Testing a 2-RDM bound against second-order perturbation theory: one C=O bond and one C–N σ bond of oxamide with its O6–C4–N5–H9 dihedral at 90°

Oxamide (C₂H₄N₂O₂, SMILES NC(=O)C(N)=O, with its heavy atoms numbered from the left), turned about its C4–N5 bond so that the dihedral O6–C4–N5–H9 is 90° (from 0°). Bond lengths in Å: C4–N5 1.34; C4–O6 1.21. We keep 6 electrons in 6 localized RHF/6-31G orbitals, and freeze the other 40. Filled in the mean field: 1 = σ(C4–O6), 2 = σ(C4–N5), 3 = π(C4–O6). Empty: 4 = π*(C4–O6), 5 = σ*(C4–N5), 6 = σ*(C4–O6).

H = Σ h_pq E_pq + ½ Σ (pq|rs)(E_pq E_rs − δ_qr E_ps), where E_pq = a_p†a_q + b_p†b_q, and a and b annihilate up and down electrons. Our bounds are for this finite model, defined by these rounded integrals, with h_pq = h_qp, (pq|rs) = (qp|rs) = (rs|pq) and all others zero. Repulsion integrals under 10 were replaced by their mean field. All energies are in millihartree.
h11 = −4178, h22 = −3326, h33 = −3002, h44 = −2702, h55 = −2154, h66 = −2519, h12 = −91, h15 = −30, h16 = 90, h25 = −269, h26 = −71, h34 = 35, h45 = −3, h56 = −93
(11|11) = 901, (11|22) = 410, (11|33) = 624, (11|44) = 582, (11|55) = 453, (11|66) = 762, (22|22) = 794, (22|33) = 357, (22|44) = 455, (22|55) = 713, (22|66) = 445, (33|33) = 567, (33|44) = 524, (33|55) = 382, (33|66) = 569, (44|44) = 562, (44|55) = 477, (44|66) = 570, (55|55) = 698, (55|66) = 482, (66|66) = 705
(13|13) = 72, (14|14) = 28, (15|15) = 16, (16|16) = 176, (23|23) = 10, (24|24) = 23, (25|25) = 167, (26|26) = 18, (34|34) = 162, (35|35) = 11, (36|36) = 31, (45|45) = 30, (46|46) = 43, (56|56) = 30
(11|15) = −17, (11|16) = −92, (11|25) = 96, (11|26) = 31, (11|34) = −68, (22|15) = 24, (22|16) = 79, (22|25) = −38, (22|26) = −18, (22|34) = 103, (22|56) = 14, (33|16) = −73, (33|25) = 67, (33|26) = 19, (33|34) = −90, (44|25) = 88, (55|15) = 15, (55|16) = 80, (55|25) = −19, (55|26) = −14, (55|34) = 96, (66|15) = −12, (66|16) = −50, (66|25) = 97, (66|26) = 20, (66|34) = −34
(12|15) = 10, (12|16) = 12, (12|26) = 10, (12|56) = 13, (13|24) = 14, (13|45) = 13, (13|46) = 48, (14|36) = 28, (15|26) = 10, (15|56) = 18, (16|25) = 30, (16|34) = 129, (23|24) = 15, (23|35) = 10, (23|45) = 16, (24|35) = 14, (24|45) = 24, (24|46) = 14, (25|34) = 29, (25|56) = −12, (26|34) = −11, (26|56) = 18, (35|45) = 16, (45|46) = 13

To see why a bound on the energy E of the lowest singlet is loose, we weaken the correlation. Let F = Σ ε_p n_p, where ε is the diagonal of the Fock matrix, and replace H by F + λ(H − F). Does the bound get the energy right to second order in λ, and which conditions make it do so? The variational 2-RDM (two-electron reduced density matrix) lower bound, or bootstrap, is a semidefinite program. Its unknowns are the one- and two-body moments (expectation values), and it minimizes ⟨H⟩ under conditions that the true state meets. The moments that it finds, the minimizer, need not be those of any state. They can be taken real, and averaged over spin rotations. We start with the sum rules ⟨N⟩ = 6, ⟨E_pq N⟩ = 6⟨E_pq⟩ and ⟨S²⟩ = 0, and with ⟨O†O⟩ ≥ 0 for every O that removes two electrons (the P condition), adds two (Q) or moves one (G). At each step we try further conditions, shortlist them by their results, and from that list keep the cheapest that gains at least three quarters as much as the best, as λ → 0 when we aim at weak coupling and otherwise at λ = 1.

For orbital 1, say, α1 = a1†a1, β1 = b1†b1, α1′ = 1 − α1, n1 = E11, m1 = 2 − n1, S1 is its spin, and z1, s1 and d1 project on zero, single and double occupation. A configuration lists the number of electrons in each orbital. The upper bound comes from a trial state, here the lowest singlet eigenvector, at −13421.805. Its main configurations, with their weights rounded down, are 222000 95.4%, 220200 2.6%, 121101 0.79%, 202020 0.42%, 022002 0.25%, 221100 0.19%. Numbers are computed in floating point unless they are called proved. Proved bounds are rounded outwards. Unproved energies and gains can be off by 1 in their last digit, as we round them so that they add up. Working uses the printed numbers, an expectation value given without working uses the unrounded moments, and a 0 may be a small number rounded.

The ε_p = h_pp + Σ_i [2(pp|ii) − (pi|pi)], summed over filled i, are −1281, −1008, −555, 207, 748 and 808. The mean-field determinant has ⟨H⟩ = −13350.
Second-order perturbation theory lowers the energy by λ² times the sum over excitations of a squared matrix element divided by the rise in F. That is 4(28² − 28·129 + 129²)/2851 ≈ 19.38 for 13→46, 162²/1524 ≈ 17.22 for 33→44, 167²/3512 ≈ 7.94 for 22→55, 176²/4178 ≈ 7.41 for 11→66, 4(14² − 14·29 + 29²)/2518 ≈ 1.00 for 23→45, 4(10² − 10·30 + 30²)/3845 ≈ 0.73 for 12→56, 31²/2726 ≈ 0.35 for 33→66, 28²/2976 ≈ 0.26 for 11→44 and 0.61 for the rest, which add up to 54.90.

At λ = 1, ½ and ¼, the lowest singlet's energy less the determinant's, divided by λ², is −71.805, −61.582 and −57.934. The gaps that P, Q and G leave, divided by λ², are 4.182, 2.335 and 1.847. Their limit as λ → 0 comes from another semidefinite program, for the first- and second-order changes in the moments, and is 1.568. It isn't zero, so P, Q and G get even the second-order energy wrong.

Step 1. We aim at weak coupling, and look at λ = ¼, with the lowest eigenvector there as the trial state. We show a few of the moments, rounded, in units of 10⁻⁶. We mostly pick ones that differ a lot from the trial state's, or that a test below depends on.
moment | meaning | trial state | minimizer
z2 | σ(C4–N5) empty | 171 | 203
m1m2 | holes in σ(C4–O6) times holes in σ(C4–N5) | 12 | 291
m1n5 | holes in σ(C4–O6) times electrons in σ*(C4–N5) | 16 | 290
m1n6 | holes in σ(C4–O6) times electrons in σ*(C4–O6) | 942 | 1004
m3n6 | holes in π(C4–O6) times electrons in σ*(C4–O6) | 491 | 620
S2·S4 | spin correlation of σ(C4–N5) and π*(C4–O6) | 7 | 24
E52² | a pair from σ(C4–N5) to σ*(C4–N5) | −25593 | −27024
Against the trial state, the minimizer changes the terms of H that move no electrons by +0.125. Among the others, it saves most on moving a pair from σ(C4–N5) to σ*(C4–N5) (−0.060), then two electrons from σ(C4–N5) and π(C4–O6) to π*(C4–O6) and σ*(C4–N5) (−0.040), then two electrons from σ(C4–O6) and π(C4–O6) to π*(C4–O6) and σ*(C4–O6) (−0.034).
With K = n4 + n5 + n6 electrons excited, ⟨K(K − 1)⟩/⟨K⟩ would be 1 for double excitations alone. It is 1.00 in the trial state and 1.36 in the minimizer, whose excitations come in larger bunches.

To leading order, a double excitation's probability is the square of its amplitude, the moment that moves two electrons from given filled to given empty spin orbitals. So the sum of those squares, divided by half the number of excited electrons, should be at most 1 to that order. It is 0.997 in the trial state and 1.040 in the minimizer, which gets more amplitude than it pays for in excited electrons.

To find the numbered tests, we scan thousands of simple inequalities at the minimizer, and pick a few that it breaks, favouring short ones with a large estimated gain.

(1) W = S1·S2 − S2·S4 vanishes unless σ(C4–N5) has an unpaired electron. If only orbital 1 has one too, W ≥ −¾, and if only 4 has, W ≥ −¼. If both have, W is 0 in the quartet and ±½√3 in the doublets. So, rounding down, W ≥ −⅞ s2.
⟨⅞ s2 + S1·S2 − S2·S4⟩ = ⅞(10) + (−21) − 24 ≈ −36, which is impossible. The trial state gives 28.

(2) An odd number of electrons in σ(C4–O6), π(C4–O6) and σ*(C4–O6) leaves a net spin. With Y = m1 + m3 − n6 − 1 and T = S1 + S3 + S6, Y + 2Tz is odd, so its square is at least 1, and averaging over rotations gives 3Y² + 4T² ≥ 3.
⟨Y²⟩ = ⟨1 − m1 − m3 + 3 n6 + 2 z1 + 2 z3 + 2 d6 + 2 m1m3 − 2 m1n6 − 2 m3n6⟩ = 1000000 − 735 − 2231 + 3(741) + 2(150) + 2(894) + 2(148) + 2(507) − 2(1004) − 2(620) = 999407
⟨T²⟩ = ⟨¾ s1 + ¾ s3 + ¾ s6 + 2 S1·S3 + 2 S1·S6 + 2 S3·S6⟩ = ¾(434) + ¾(442) + ¾(446) + 2(−111) + 2(−315) + 2(107) = 353.5
⟨3Y² + 4T² − 3⟩ = 3(999407) + 4(353.5) − 3000000 = −365, which is impossible. The trial state gives 85.

Erdahl's T1 condition is ⟨O†O + OO†⟩ ≥ 0 for any sum O of products of three annihilators. The three-body terms cancel. T2 is like T1, but for products of a creator followed by two annihilators. T2′ extends T2 by letting each of its two squares add its own single annihilators, on any of the same orbitals, to O. Three sets in braces give the orbitals for each of O's three factors. Doublet or quartet limits O to that spin. We can ask that a few orbitals have a positive reduced density matrix, with only the electron numbers and spins that the other orbitals can complete. Its higher moments are new unknowns, shared with any other condition on those orbitals.
A condition's cost is its number of Lagrange multipliers: one for an equation or inequality, and r(r + 1)/2 for each spin block with r rows, which makes 2034 for P, Q and G.
Several candidates are chosen in advance, with each factor on all the filled or all the empty orbitals. They include two blocks of T2′ that we already expect, together, to get the second order right. To search for good orbitals for another condition, we estimate the gains of many choices at the λ that we look at, solve with up to three of the most promising, and list the best at that λ. Other candidates may just take the orbitals of a numbered test. In all we solve with 17 conditions, and list 13.
condition | cost | gap/λ² at 1 | at ½ | at ¼ | as λ → 0
density matrix of {1,3,6} | 105 | 3.811 | 2.179 | 1.737 | 1.488
(1) for every choice of orbitals | 120 | 4.038 | 2.273 | 1.811 | 1.536
T1 on {1,2,3}{4,5,6}{4,5,6} | 423 | 2.472 | 0.878 | 0.576 | 0.472
T2 on {1,2,3}†{4,5,6}{4,5,6} | 423 | 4.182 | 2.335 | 1.847 | 1.568
T2′ on {2,4,5,6}†{2,3}{3,5} | 819 | 3.449 | 1.661 | 1.222 | 1.001
T2′ on {1,2,3}†{4,5,6}{4,5,6} | 825 | 3.329 | 1.358 | 0.795 | 0.447
T2′ on {4,5,6}†{1,2,3}{1,2,3} | 825 | 3.422 | 1.456 | 0.874 | 0.504
density matrix of {2,4,5,6} | 860 | 2.823 | 1.168 | 0.807 | 0.657
T2 on {2,3}†{1,2,3}{2,4,5,6} | 1334 | 2.874 | 1.389 | 1.016 | 0.828
T2′ on {1,2,5,6}†{1,2}{1,5,6} | 1588 | 3.105 | 1.447 | 1.014 | 0.763
T2′ on {1,2,3}†{4,5,6}{4,5,6} plus T2′ on {4,5,6}†{1,2,3}{1,2,3} | 1650 | 2.982 | 1.003 | 0.423 | 0.000
T2 on {4,5,6}†{1,2,3}{4,5,6} | 1863 | 2.706 | 1.162 | 0.805 | 0.632
doublet T1 | 2485 | 0.856 | 0.249 | 0.134 | 0.102
The cheapest that gets the second order right, to these digits, is T2′ on {1,2,3}†{4,5,6}{4,5,6} plus T2′ on {4,5,6}†{1,2,3}{1,2,3}. We keep T2′ on {1,2,3}†{4,5,6}{4,5,6} plus T2′ on {4,5,6}†{1,2,3}{1,2,3}.

Step 2. We aim at full strength, and look at λ = 1. The unit is now 10⁻⁵.
moment | meaning | trial state | minimizer
m2m3 | holes in σ(C4–N5) times holes in π(C4–O6) | 164 | 1273
m2n4 | holes in σ(C4–N5) times electrons in π*(C4–O6) | 198 | 1400
m2n5 | holes in σ(C4–N5) times electrons in σ*(C4–N5) | 1884 | 2166
S3·S6 | spin correlation of π(C4–O6) and σ*(C4–O6) | 189 | 245
E43² | a pair from π(C4–O6) to π*(C4–O6) | −32174 | −33655
Against the trial state, the minimizer changes the terms of H that move no electrons by +5.00. Among the others, it saves most on moving a pair from π(C4–O6) to π*(C4–O6) (−2.40), then a pair from σ(C4–O6) to σ*(C4–O6) (−1.42), then an electron from σ(C4–N5) to σ*(C4–O6) (−0.89).
⟨K(K − 1)⟩/⟨K⟩ is 1.46, against 1.02 in the trial state.

(3) An odd number of electrons in σ(C4–N5), π(C4–O6) and σ*(C4–N5) leaves a net spin. With Y = m2 − m3 − n5 + 1 and T = S2 + S3 + S5, Y + 2Tz is odd, so 3Y² + 4T² ≥ 3.
⟨Y²⟩ = ⟨1 + 3 m2 − m3 − n5 + 2 z2 + 2 z3 + 2 d5 − 2 m2m3 − 2 m2n5 + 2 m3n5⟩ = 100000 + 3(1182) − 7099 − 1106 + 2(532) + 2(3040) + 2(534) − 2(1273) − 2(2166) + 2(810) = 98295
⟨T²⟩ = ⟨¾ s2 + ¾ s3 + ¾ s5 + 2 S2·S3 + 2 S2·S5 + 2 S3·S5⟩ = ¾(117) + ¾(1020) + ¾(38) + 2(−91) + 2(−9) + 2(−33) ≈ 615
⟨3Y² + 4T² − 3⟩ = 3(98295) + 4(615) − 300000 = −2655, which is impossible. The trial state gives 487.

(4) The spin of π(C4–O6) can couple to σ*(C4–O6) only while that holds one electron, and S3·S6 is −¾ in a singlet and ¼ in a triplet. So S3·S6 ≤ ¼ s6.
⟨¼ s6 − S3·S6⟩ = ¼(830) − 245 = −37.5, which is impossible. The trial state gives 28.2.

Three-positivity is ⟨O†O⟩ ≥ 0 for every O with terms of degree one and three, with the three-body moments as new unknowns.
We solve with 10 conditions, and list 7.
condition | cost | gap/λ² at 1 | at ½ | at ¼ | as λ → 0
(4) for every choice of orbitals | 30 | 2.950 | 0.993 | 0.418 | 0.000
(3) for every choice of orbitals | 60 | 2.790 | 0.913 | 0.384 | 0.000
T1 on {1,2,3}{1,2,3}{4,5,6} | 423 | 1.942 | 0.463 | 0.167 | 0.000
three-positivity on {2,3,5} | 1094 | 2.542 | 0.769 | 0.314 | 0.000
density matrices of {1,2,4,6} and {1,3,4,6} | 1720 | 1.543 | 0.547 | 0.229 | 0.000
T2 on {4,5,6}†{1,2,3}{4,5,6} | 1863 | 2.163 | 0.575 | 0.213 | 0.000
T2 on {1,2,4,6}†{1,3,4}{3,4,6} | 1896 | 1.942 | 0.672 | 0.285 | 0.000
We keep the density matrices of {1,2,4,6} and {1,3,4,6}.

Step 3. We aim at full strength, and look at λ = 1.
moment | meaning | trial state | minimizer
d5 | σ*(C4–N5) doubly occupied | 449 | 535
m2m3 | holes in σ(C4–N5) times holes in π(C4–O6) | 164 | 1150
m3n5 | holes in π(C4–O6) times electrons in σ*(C4–N5) | 143 | 1093
S2·S5 | spin correlation of σ(C4–N5) and σ*(C4–N5) | −13 | −15
E61E43 | electrons from σ(C4–O6) to σ*(C4–O6) and from π(C4–O6) to π*(C4–O6) | −16286 | −16680
Against the trial state, the minimizer changes the terms of H that move no electrons by +2.83. Among the others, it saves most on moving two electrons from σ(C4–O6) and π(C4–O6) to π*(C4–O6) and σ*(C4–O6) (−0.92), then two electrons from σ(C4–N5) and π(C4–O6) to π*(C4–O6) and σ*(C4–N5) (−0.53), then a pair from σ(C4–O6) to σ*(C4–O6) (−0.48).
⟨K(K − 1)⟩/⟨K⟩ is 1.31, against 1.02 in the trial state.

(5) The spin of σ*(C4–N5) can't pair fully with σ(C4–N5) and π*(C4–O6) at once. They have spin j ≤ 1, and its product with a spin ½ is at least −(j + 1)/2. So S5·(S2 + S4) ≥ −s5.
⟨s5 + S2·S5 + S4·S5⟩ = 14 + (−15) + (−36) = −37, which is impossible. The trial state gives 31.

(6) This tests the amplitude for moving two electrons from σ(C4–N5) and π*(C4–O6) to π(C4–O6) and σ*(C4–N5) with the T2 operators u = b5†a2a5, v = b2†a2a5 and w = b4†a3a5, writing (u,v) for ⟨u†v + vu†⟩.
(u,u) = ⟨α2α5β5′ + α2′α5′β5⟩ = ⟨½ n5 − d5 + ⅔ S2·S5⟩ = ½(1084) − 535 + ⅔(−15) = −3, which is already impossible
(v,v) = ⟨α2β2′α5 + α2′β2α5′⟩ = ⟨½ m2 − z2 + ⅔ S2·S5⟩ = ½(1145) − 510 + ⅔(−15) = 52.5
(w,w) = ⟨α3β4′α5 + α3′β4α5′⟩ = ⟨½ n5 + ¼ m3n4 − ¼ m3n5 − ¼ n4n5 + ⅓ S3·S4 + ⅓ S3·S5 + ⅓ S4·S5⟩ = ½(1084) + ¼(12175) − ¼(1093) − ¼(1044) + ⅓(−657) + ⅓(30) + ⅓(−36) = 2830.5
(u,v) = ⟨b5†b2α2′ − b5†b2α5⟩ = ⟨−½ E52n5 + ½ E52m2⟩ = −½(5) + ½(−42) = −23.5
(u,w) = ⟨−a3†b5†b4a2⟩ = ⟨−⅓ E32E54 − ⅙ E52E34⟩ = −⅓(−1672) − ⅙(1089) ≈ 376
(v,w) = ⟨−a2†b4†b2a3⟩ = ⟨⅙ E43m2 − ⅓ E42E23⟩ = ⅙(285) − ⅓(87) = 18.5
For O = 11u + 3v − w, (O,O) = 121(−3) + 9(52.5) + 2830.5 + 66(−23.5) − 22(376) − 6(18.5) = −6994, which is impossible. The trial state gives 1602.

Braces limit O to some orbitals.
We solve with 11 conditions, and list 7.
condition | cost | gap/λ² at 1 | at ½ | at ¼ | as λ → 0
T2 on {2,4,5}†{5}{2,3} | 99 | 1.381 | 0.503 | 0.211 | 0.000
density matrix of {2,4,5} | 105 | 1.251 | 0.407 | 0.163 | 0.000
T1 on {1,2,3}{1,2,3}{4,5,6} | 423 | 1.101 | 0.288 | 0.093 | 0.000
density matrix of {1,2,5,6} | 860 | 0.879 | 0.267 | 0.084 | 0.000
T2 on {1,2,3}†{1,2,3}{4,5,6} | 1863 | 1.307 | 0.362 | 0.112 | 0.000
T2′ on {2,3,4,5} | 2928 | 1.087 | 0.335 | 0.121 | 0.000
T2 on {2,3,4,5}†{2,3,5}{1,2,3,4,5} | 4236 | 1.059 | 0.341 | 0.126 | 0.000
We keep the density matrix of {1,2,5,6}.

Step 4. We aim at full strength, and look at λ = 1. The unit is now 10⁻⁴.
moment | meaning | trial state | minimizer
m2m3 | holes in σ(C4–N5) times holes in π(C4–O6) | 16 | 118
m3n5 | holes in π(C4–O6) times electrons in σ*(C4–N5) | 14 | 115
n4n5 | electrons in π*(C4–O6) times electrons in σ*(C4–N5) | 14 | 115
E23E54 | electrons from π(C4–O6) to σ(C4–N5) and from π*(C4–O6) to σ*(C4–N5) | −6 | −25
E41E63 | electrons from σ(C4–O6) to π*(C4–O6) and from π(C4–O6) to σ*(C4–O6) | 214 | 247
Against the trial state, the minimizer changes the terms of H that move no electrons by +1.67. Among the others, it saves most on moving two electrons from σ(C4–O6) and π(C4–O6) to π*(C4–O6) and σ*(C4–O6) (−0.62), then a pair from σ(C4–O6) to σ*(C4–O6) (−0.42), then two electrons from σ(C4–N5) and π(C4–O6) to π*(C4–O6) and σ*(C4–N5) (−0.35).
⟨K(K − 1)⟩/⟨K⟩ is 1.24, against 1.02 in the trial state.

(7) This tests the amplitude for moving two electrons from π(C4–O6) and π*(C4–O6) to σ(C4–N5) and σ*(C4–N5) with the T2′ operators u = E32a5, v = n5a4 and w = m2a4.
(u,u) = ⟨m2 − ½ m2m3 − ½ m2n5 + ½ m3n5 − 2 S2·S3⟩ = 109 − ½(118) − ½(198) + ½(115) − 2(−1) = 10.5
(v,v) = ⟨n5 + 2 d5⟩ = 105 + 2(47) = 199
(w,w) = ⟨m2 + 2 z2⟩ = 109 + 2(48) = 205
(u,v) = ⟨−½ E23E54⟩ = −½(−25) = 12.5
(u,w) = ⟨½ E23E54⟩ = ½(−25) = −12.5
(v,w) = ⟨m2n5⟩ = 198
For O = u − v + w, (O,O) = 10.5 + 199 + 205 − 2(12.5) + 2(−12.5) − 2(198) = −31.5, which is impossible. The trial state gives 14.7.

We solve with 9 conditions, and list 7.
condition | cost | gap/λ² at 1 | at ½ | at ¼ | as λ → 0
T1 on {1,2,3}{4,5,6}{4,5,6} | 423 | 0.737 | 0.190 | 0.051 | 0.000
T2′ on {2,3,5}†{2,4}{4,5} | 480 | 0.805 | 0.230 | 0.067 | 0.000
T2 on {1,2,3}†{1,2,3}{4,5,6} | 1863 | 0.736 | 0.186 | 0.048 | 0.000
T2 on {4,5,6}†{1,2,3}{4,5,6} | 1863 | 0.720 | 0.186 | 0.051 | 0.000
doublet T2 on {1,2,3,4,5,6}†{2,3,4,5}{2,3,4,5} | 4656 | 0.566 | 0.158 | 0.042 | 0.000
T2 on {1,2,3,4,5,6}†{2,3,4,5}{2,3,4,5} | 5322 | 0.562 | 0.155 | 0.042 | 0.000
T2′ on {2,3,4,5,6}†{3,4,5}{1,2,3,4,5} | 7938 | 0.452 | 0.143 | 0.037 | 0.000
We keep T2′ on {2,3,4,5,6}†{3,4,5}{1,2,3,4,5}.

At λ = 1 the gap is now 0.452, and the error in the second-order energy has gone from 1.568 to 0.000. Leaving out each addition in turn would lose 0.005, 0.435, 0.326 and 0.427 at λ = 1. For comparison, P, Q and G would leave 0.759 with all of T1 at a cost of 2695, or 0.073 with all of T2′ at a cost of 30201.

For the conditions that we kept, the Lagrange multipliers write H as a constant plus terms with nonnegative expectation values (a sum-of-squares certificate, too long to print). Rounding them and the trial state, checking in exact arithmetic and rounding the result outwards proves −13422.258 ≤ E ≤ −13421.805.
Evaluating the certificate in the trial state shows where the remaining gap is, rounded so as to add up: 0.014 in P, 0.027 in Q, 0.211 in G, 0.006 in T2′ on {1,2,3}†{4,5,6}{4,5,6} plus T2′ on {4,5,6}†{1,2,3}{1,2,3}, 0.058 in the density matrices of {1,2,4,6} and {1,3,4,6}, 0.015 in the density matrix of {1,2,5,6} and 0.121 in T2′ on {2,3,4,5,6}†{3,4,5}{1,2,3,4,5}.